50 bosons in a tilted double well with attraction: bounds from sums of squares

50 bosons share two modes, with hopping 12.5, energy offset 25 and on-site interaction U = −1. S_z is half the population difference, and a constant is dropped. On the 51 states of S = 25, with [S_x, S_y] = iS_z,
H = −S_z² − 25 S_x + 25 S_z.
Bound the lowest eigenvalue E.

Bounds are rounded outwards (lower ones down, upper ones up). Gaps and percentages come from the printed numbers, unless stated otherwise.

A coherent state along the unit vector n has ⟨S_x²⟩ = 612.5 n_x² + 12.5, so ⟨H⟩ = −612.5 n_z² − 625 n_x + 625 n_z − 12.5. At n = (0.331, 0, −√0.890439), E ≤ −1354.5381. At the unrounded minimum the curvatures of ⟨H⟩/S are 70.122 and 75.495, so harmonic fluctuations would lower its −1354.53813 by (√75.495 − √70.122)²/4, to −1354.56292 (uncertified). With m the projection on the unrounded best n, the states m = 24 and 23 lie 72.8 and 144 above m = 25, and |⟨25|H|23⟩| ≈ 1.92. Mixing m ≥ 23 gives E ≤ −1354.56373 and m ≥ 21 gives E ≤ −1354.56379.

Berezin–Lieb. H is an integral over coherent-state projectors, which resolve the identity, of a function found by S_x → 26 n_x and S_x² → 26·26.5 n_x² − 13. So E is at least that function's minimum on the sphere. The function is −689 n_z² − 650 n_x + 650 n_z + 13. Adding 1031.433 (n² − 1) and completing squares, E ≥ 13 − 1031.433 − 325²/1031.433 − 325²/342.433 ≥ −1429.2936.

Real squares. Adding 1.518 times the Casimir S_x² + S_y² + S_z² = 650 gives H + 986.7 = 1.518 S_x² + 1.518 S_y² + 0.518 S_z² − 25 S_x + 25 S_z. Completing each square, E ≥ −986.7 − 12.5²/1.518 − 12.5²/0.518 ≥ −1391.2725. Equality would need the sharp values S_x ≈ 8.23, S_y = 0 and S_z ≈ −24.1, against ΔS_x ΔS_y ≥ |⟨S_z⟩|/2 ≈ 12.05.

Complex squares are positive too, and bring in the commutators:
A = 1.49879 S_x − 1.46895 iS_y − 12.414165, A†A = 2.2463714641 S_x² + 2.1578141025 S_y² − 37.2124527207 S_x + 2.2016475705 S_z + 154.111492647225,
B = 0.49879 S_z − 0.17167 iS_y + 11.765525, B†B = 0.0294705889 S_y² + 0.2487914641 S_z² − 0.0856272793 S_x + 11.7370524295 S_z + 138.427578525625.
With 1.49879 times the Casimir,
H + 974.2135 = 1.49879 S_x² + 1.49879 S_y² + 0.49879 S_z² − 25 S_x + 25 S_z = A†A/1.49879 + B†B/0.49879 + r S_y² − 12.414165²/1.49879 − 11.765525²/0.49879,
where r = 1.49879 − 1.46895²/1.49879 − 0.17167²/0.49879 ≈ 1.7×10⁻⁶ > 0. So E ≥ −974.2135 − 12.414165²/1.49879 − 11.765525²/0.49879 ≥ −1354.56422.

Diagonalization gives E ≤ −1354.563797, which is about 0.0257 below the best coherent state's −1354.53813. Gaps are shares of that 0.0257. The ground state's unrounded moments give ⟨A†A/1.49879⟩ ≈ 2.2×10⁻⁵, ⟨B†B/0.49879⟩ ≈ 0.00037 and ⟨r S_y²⟩ ≈ 2.1×10⁻⁵. The harmonic estimate is too high by 3.4%. The best sums of squares of polynomials of degree d in the spin give these bounds, beside the (uncertified) moments of their dual solutions. Each row has its own certificate, which isn't printed, so d = 1 can beat the rounded squares above.
d | operators | E ≥ | gap | ⟨S_x²⟩ | ⟨S_y²⟩ | ⟨S_z²⟩ | ⟨S_x⟩ | ⟨S_z⟩ | time
1 | 4 | −1354.564191 | 1.5% | 80.16 | 12.03 | 557.80 | 8.28 | −23.59 | 20 ms
2 | 9 | −1354.563798 | 0.0039% | 80.16 | 12.04 | 557.80 | 8.28 | −23.59 | 40 ms
exact | – | −1354.563798 | – | 80.16 | 12.04 | 557.80 | 8.28 | −23.59 | –

For other spins, with the linear terms multiplied by S/25, the energy, that scale and each method's gap are below. The row S = 25 uses the figures above, and the others unrounded ones.
S | E ≤ | scale | Berezin–Lieb | real squares | d = 1 | d = 2
6 | −78.2893 | 0.00745 | 250725% | 116771% | 6.2% | ≤0.01%
25/2 | −338.9952 | 0.0136 | 278053% | 134268% | 3.0% | ≤0.01%
25 | −1354.5637 | 0.0257 | 290777% | 142835% | 1.5% | 0.0039%
50 | −5415.4782 | 0.0499 | 297803% | 147558% | 0.77% | ≤0.01%
100 | −21656.4147 | 0.0983 | 301159% | 149873% | 0.39% | ≤0.01%